Two-orbital bosons with pair exchange on the striped square lattice at filling 1/2

Each site of the infinite striped square lattice (rows of A sites alternate with rows of B sites) holds any number of bosons a and b, with n = n_a + n_b. An A site (1/2 of all) has 2 AA bonds and 2 AB bonds, and a B site has 2 AB bonds and 2 BB bonds.
H = −Σ_AA K_ij − Σ_AB K_ij − Σ_BB K_ij + Σ u_i, with K_ij = a_i†a_j + b_i†b_j + h.c. and u = (15/2)n(n − 1) − (3/2)(a†² + b†²)(a² + b²), to which B sites add 2n.
Bound e, the lowest energy per site at mean density ⟨n⟩ = 1/2.

Bounds and percentage ranges are rounded outwards (lower ends down, upper ends up). Gaps and other percentages come from the printed numbers.

Anderson's bound writes H as a sum of overlapping cluster Hamiltonians h, each at least its lowest level. A chemical potential handles the density: replacing u by v = u + n shifts e by 0.5. Each h conserves N = Σ n, so small N can be diagonalized (levels at or near the minimum are rounded down, to certified floors). For the tail of large N, h is bounded by a sum of one-site floors, since ±K_ij ≤ n_i + n_j, and (a†² + b†²)(a² + b²) ≤ n² gives u ≥ −(15/2)n + 6n² before the shift on B.
An AA bond has h = −K₁₂ + ¼(v₁ + v₂). On |b, b⟩, |a, b⟩, |a, a⟩, |b², 0⟩, |ab, 0⟩, |a², 0⟩ (symmetrized) it is [1/2, 0, 0, −2, 0, 0; 0, 1/2, 0, 0, −2, 0; 0, 0, 1/2, 0, 0, −2; −2, 0, 0, 7/2, 0, −3/4; 0, −2, 0, 0, 17/4, 0; 0, 0, −2, −3/4, 0, 7/2]. For N = 0…2 the lowest levels are 0, −0.7501, −0.67. For whole n the floor is 1.5n² − 2.625n ≥ 2n − 3.25 on each end, so h ≥ 2N − 6.5, which is at least −0.5 from N = 3 on.
An AB bond, from A to B, has h = −K₁₂ + ¼v₁ + ¼v₂. For N = 0…2 the lowest levels are 0, −0.5308, −0.188. For whole n the floor is 1.5n² − 2.625n ≥ 2n − 3.25 on A and 1.5n² − 2.125n ≥ 2n − 2.625 on B, so h ≥ 2N − 5.875, which is at least 0.125 from N = 3 on.
A BB bond has h = −K₁₂ + ¼(v₁ + v₂). For N = 0…2 the lowest levels are 0, −0.2501, 0.33. For whole n the floor is 1.5n² − 2.125n ≥ 2n − 2.625 on each end, so h ≥ 2N − 5.25, which is at least 0.75 from N = 3 on.
So e ≥ −0.5 + 1/2 × (−0.7501) − 0.5308 + 1/2 × (−0.2501) ≥ −1.531.

For the star of bonds around an A site, let h be 0.57u + 0.35n at the centre, plus the mean of 0.26u + 0.19n − K over its 2 AA neighbours, plus the mean of 0.31u + 0.17n − 1.16K over its 2 AB neighbours. For N = 0…8 the lowest levels are 0, −0.787, −1.0922, −1.0931, −0.872, −0.309, 0.66, 1.979, 3.562. For whole n the floor is 3.42n² − 6.085n ≥ 2n − 4.665 on the centre, 0.78n² − 1.38n ≥ 2n − 3.64 on each of 2 tips and 0.93n² − 1.3475n ≥ 2n − 2.975 on each of 2 tips, so h ≥ 2N − 17.895, which is at least 0.105 from N = 9 on.
For the star of bonds around a B site, let h be 0.49u + 0.31n at the centre, plus the mean of 0.17u + 0.1n − 0.84K over its 2 AB neighbours, plus the mean of 0.2u + 0.16n − K over its 2 BB neighbours. For N = 0…5 the lowest levels are 0, −0.358, −0.5396, −0.535, −0.368, 0.052, and none is below 0.694 from there to N = 8. For whole n the floor is 2.94n² − 4.225n ≥ 1.2n − 2.485 on the centre, 0.51n² − 1.0075n ≥ 1.2n − 2.375 on each of 2 tips and 0.6n² − 0.97n ≥ 1.2n − 1.94 on each of 2 tips, so h ≥ 1.2N − 11.115, which is at least −0.315 from N = 9 on.
The stars add up to H with u replaced by u + 0.64n, so e ≥ −0.32 + 1/2 × (−1.0931) + 1/2 × (−0.5396) ≥ −1.137.

Trial states bound e from above. The best Gutzwiller product of one-site states that was found has probabilities P(0), P(1), … ≈ 0.419, 0.546, 0.035, <0.001, … with a condensate amplitude of 0.68 on A, and 0.633, 0.352, 0.015, <0.001, … with a condensate amplitude of 0.58 on B. From its unrounded amplitudes, on-site energy 0.668 and hopping −1.571 give e ≤ −0.903. Products of clusters of 2 sites, holding 1/2 of the AB bonds, give −0.918. Those of 3 sites, holding 2/3 of the AB bonds, give −0.923.

In the table, a cluster's bonds first have equal weights within a class, each with its share of its ends. Then each u, n and bond gets its own weight. The chemical potential is optimized for every entry. Sectors up to the listed N are certified one by one, on symmetric states, which hold the lowest level by Perron–Frobenius. An asterisk means that the tail's floor is reached, so a higher N could do better. Gaps from the reweighted bounds to −0.923 are relative to T = 1.58, the size of the hopping energy in the cluster product.
clusters | sites | N ≤ | states in the largest sector | e ≥ (equal) | e ≥ (reweighted) | gap | seconds
bonds | 2, 2, 2 | 18 | 1330 | −1.531 | −1.501 | 37% | 1
4-rings | 4 | 6 | 868 | −1.257 | −1.257 | 21% | 0.2
stars | 5, 5 | 8 | 7462 | −1.153 | −1.136 | 13% | 2
two 4-rings on one bond | 6, 6, 6 | 9 | 84880 | −1.142 | −1.123* | 13% | 39

For the two 4-rings on one bond, leaving the weights of n, of u or of the bonds unoptimized gives −1.125, −1.132 or −1.136. With all weights free, also making equivalent sites agree on every P(n) up to n = 4 adds nothing visible. Thus −1.123 ≤ e ≤ −0.923, and the Gutzwiller bound is too high by 1.2% to 14% of T.

With the hopping scaled by s, using reweighted stars:
s | e ≥ | Gutzwiller e ≤
1/4 | −0.071 | −0.002
1/2 | −0.339 | −0.203
3/4 | −0.717 | −0.528
5/4 | −1.577 | −1.309
3/2 | −2.032 | −1.734
2 | −2.967 | −2.623
As e is concave in s, the true hopping energy at s = 1 is at least (−2.967 + 0.923)/1 = −2.044 and at most (−0.923 + 0.339)/0.5 = −1.168.